Rotating before bounding: the Ising model in a tilted field on an open chain of three sites

Each site has a spin ½ with Pauli matrices X, Y, Z, and a string is a product of these. Enclose the lowest eigenvalue E₀ of
  (a) H = −3Z₁Z₂ − 3Z₂Z₃ − 2X₁ − 3X₂ − 2X₃ − Z₁ − Z₂ − Z₃
  (b) H = Z₁Z₂ + Z₂Z₃ − 2X₁ − 4X₂ − 2X₃ − Z₁ − 2Z₂ − Z₃

Bounds, including intermediate ones, are rounded outwards (lower ones down, upper ones up). Percentages come from the rounded numbers as printed.

(a) A sum Σ aP of mutually anticommuting strings squares to Σ a², so it is at least −√(Σ a²). Splitting the terms into such groups,
  −2X₁ − Z₁ ≥ −√(4 + 1) = −√5
  −3X₂ − 3Z₁Z₂ ≥ −√(9 + 9) = −3√2
  −2X₃ − 3Z₂Z₃ ≥ −√(4 + 9) = −√13
  −Z₂ − Z₃ ≥ −2 (term by term)
and E₀ ≥ −2 − 3√2 − √5 − √13 ≥ −12.0843.

A unitary U = exp(iθG/2) keeps the spectrum but changes this bound, so G and θ can be chosen to improve it. A string P that anticommutes with G becomes U†PU = cP + i·sPG, where c = cos θ and s = sin θ. G = Y₁Z₂ with c = 0.96, s = −0.28 sends
  −3Z₁Z₂ → −2.88Z₁Z₂ + 0.84X₁, −2X₁ → −1.92X₁ − 0.56Z₁Z₂, −3X₂ → −2.88X₂ + 0.84Y₁Y₂, −Z₁ → −0.96Z₁ + 0.28X₁Z₂
and gives H′ = −3.44Z₁Z₂ − 1.08X₁ − 3Z₂Z₃ − 2.88X₂ + 0.84Y₁Y₂ − 2X₃ − 0.96Z₁ + 0.28X₁Z₂ − Z₂ − Z₃.
G = Y₂Z₃ with c = 0.6, s = −0.8 sends
  −3.44Z₁Z₂ → −2.064Z₁Z₂ + 2.752Z₁X₂Z₃, −3Z₂Z₃ → −1.8Z₂Z₃ + 2.4X₂, −2.88X₂ → −1.728X₂ − 2.304Z₂Z₃, −2X₃ → −1.2X₃ + 1.6Y₂Y₃, 0.28X₁Z₂ → 0.168X₁Z₂ − 0.224X₁X₂Z₃, −Z₂ → −0.6Z₂ + 0.8X₂Z₃
and gives H″ = −2.064Z₁Z₂ + 2.752Z₁X₂Z₃ − 1.08X₁ − 4.104Z₂Z₃ + 0.672X₂ + 0.84Y₁Y₂ − 1.2X₃ + 1.6Y₂Y₃ − 0.96Z₁ + 0.168X₁Z₂ − 0.224X₁X₂Z₃ − 0.6Z₂ + 0.8X₂Z₃ − Z₃.

Grouping again,
  −1.08X₁ − 0.96Z₁ + 0.84Y₁Y₂ ≥ −1.672
  0.672X₂ + 0.168X₁Z₂ − 2.064Z₁Z₂ + 1.6Y₂Y₃ ≥ −2.702
  −0.6Z₂ + 0.8X₂Z₃ ≥ −1
  −1.2X₃ − 0.224X₁X₂Z₃ + 2.752Z₁X₂Z₃ − 4.104Z₂Z₃ ≥ −5.09
  −Z₃ ≥ −1
so E₀ ≥ −11.464.

For an upper bound, use the original H and take these blocks side by side (unnormalized, with Z = 1 on ↑):
  4|↑⟩ + |↓⟩ on site 1, with ⟨X₁⟩ = 8/17, ⟨Z₁⟩ = 15/17
  4|↑⟩ + |↓⟩ on site 2, with ⟨X₂⟩ = 8/17, ⟨Z₂⟩ = 15/17
  4|↑⟩ + |↓⟩ on site 3, with ⟨X₃⟩ = 8/17, ⟨Z₃⟩ = 15/17
A term's mean is the product of its parts' means in the blocks. This gives ⟨H⟩ = −3·(15/17)·(15/17) − 3·(15/17)·(15/17) − 2·(8/17) − 3·(8/17) − 2·(8/17) − 15/17 − 15/17 − 15/17 = −3067/289 ≤ −10.6124.

Hence −11.464 ≤ E₀ ≤ −10.6124, a gap of 8.0% of the trial energy's depth below the spectrum's mean (at 0). Numerically (uncertified) E₀ ≈ −10.6987, so the lower bound has 90% of the slack.

(b) Grouping the terms,
  −2X₁ − Z₁ ≥ −√(4 + 1) = −√5
  −4X₂ − 2Z₂ ≥ −√(16 + 4) = −2√5
  −2X₃ − Z₃ ≥ −√(4 + 1) = −√5
  Z₁Z₂ + Z₂Z₃ ≥ −2 (term by term)
and E₀ ≥ −2 − 4√5 ≥ −10.9443.

G = Z₁Y₂ with c = 0.96, s = −0.28 sends
  Z₁Z₂ → 0.96Z₁Z₂ − 0.28X₂, Z₂Z₃ → 0.96Z₂Z₃ − 0.28Z₁X₂Z₃, −2X₁ → −1.92X₁ + 0.56Y₁Y₂, −4X₂ → −3.84X₂ − 1.12Z₁Z₂, −2Z₂ → −1.92Z₂ + 0.56Z₁X₂
and gives H′ = −0.16Z₁Z₂ − 4.12X₂ + 0.96Z₂Z₃ − 0.28Z₁X₂Z₃ − 1.92X₁ + 0.56Y₁Y₂ − 2X₃ − Z₁ − 1.92Z₂ + 0.56Z₁X₂ − Z₃.
G = Y₁X₂ with c = 0.96, s = −0.28 sends
  0.96Z₂Z₃ → 0.9216Z₂Z₃ + 0.2688Y₁Y₂Z₃, −0.28Z₁X₂Z₃ → −0.2688Z₁X₂Z₃ + 0.0784X₁Z₃, −1.92X₁ → −1.8432X₁ − 0.5376Z₁X₂, 0.56Y₁Y₂ → 0.5376Y₁Y₂ − 0.1568Z₂, −Z₁ → −0.96Z₁ + 0.28X₁X₂, −1.92Z₂ → −1.8432Z₂ − 0.5376Y₁Y₂, 0.56Z₁X₂ → 0.5376Z₁X₂ − 0.1568X₁
and gives H″ = −0.16Z₁Z₂ − 4.12X₂ + 0.9216Z₂Z₃ + 0.2688Y₁Y₂Z₃ − 0.2688Z₁X₂Z₃ + 0.0784X₁Z₃ − 2X₁ − 2Z₂ − 2X₃ − 0.96Z₁ + 0.28X₁X₂ − Z₃.

Grouping again,
  −2X₁ − 0.96Z₁ ≥ −2.219
  −4.12X₂ − 2Z₂ + 0.2688Y₁Y₂Z₃ ≥ −4.588
  0.28X₁X₂ − 0.2688Z₁X₂Z₃ + 0.9216Z₂Z₃ ≥ −1
  −0.16Z₁Z₂ + 0.0784X₁Z₃ ≥ −0.179
  −2X₃ − Z₃ ≥ −2.237
so E₀ ≥ −10.223.

For an upper bound, use the original H and take the state:
  6|↑↑↑⟩ + 5|↑↑↓⟩ + 5|↑↓↑⟩ + 3|↑↓↓⟩ + 5|↓↑↑⟩ + 4|↓↑↓⟩ + 3|↓↓↑⟩ + 2|↓↓↓⟩ on sites 1, 2 and 3, with ⟨X₁⟩ = ⟨X₃⟩ = 142/149, ⟨Z₁⟩ = ⟨Z₃⟩ = 41/149, ⟨X₂⟩ = 136/149, ⟨Z₂⟩ = 55/149, ⟨Z₁Z₂⟩ = ⟨Z₂Z₃⟩ = −1/149
This gives ⟨H⟩ = −1/149 − 1/149 − 2·(142/149) − 4·(136/149) − 2·(142/149) − 41/149 − 2·(55/149) − 41/149 = −1306/149 ≤ −8.7651.

Hence −10.223 ≤ E₀ ≤ −8.7651, a gap of 17% of the trial energy's depth below the spectrum's mean (at 0). Numerically E₀ ≈ −8.7796, so the lower bound has over 99% of the slack.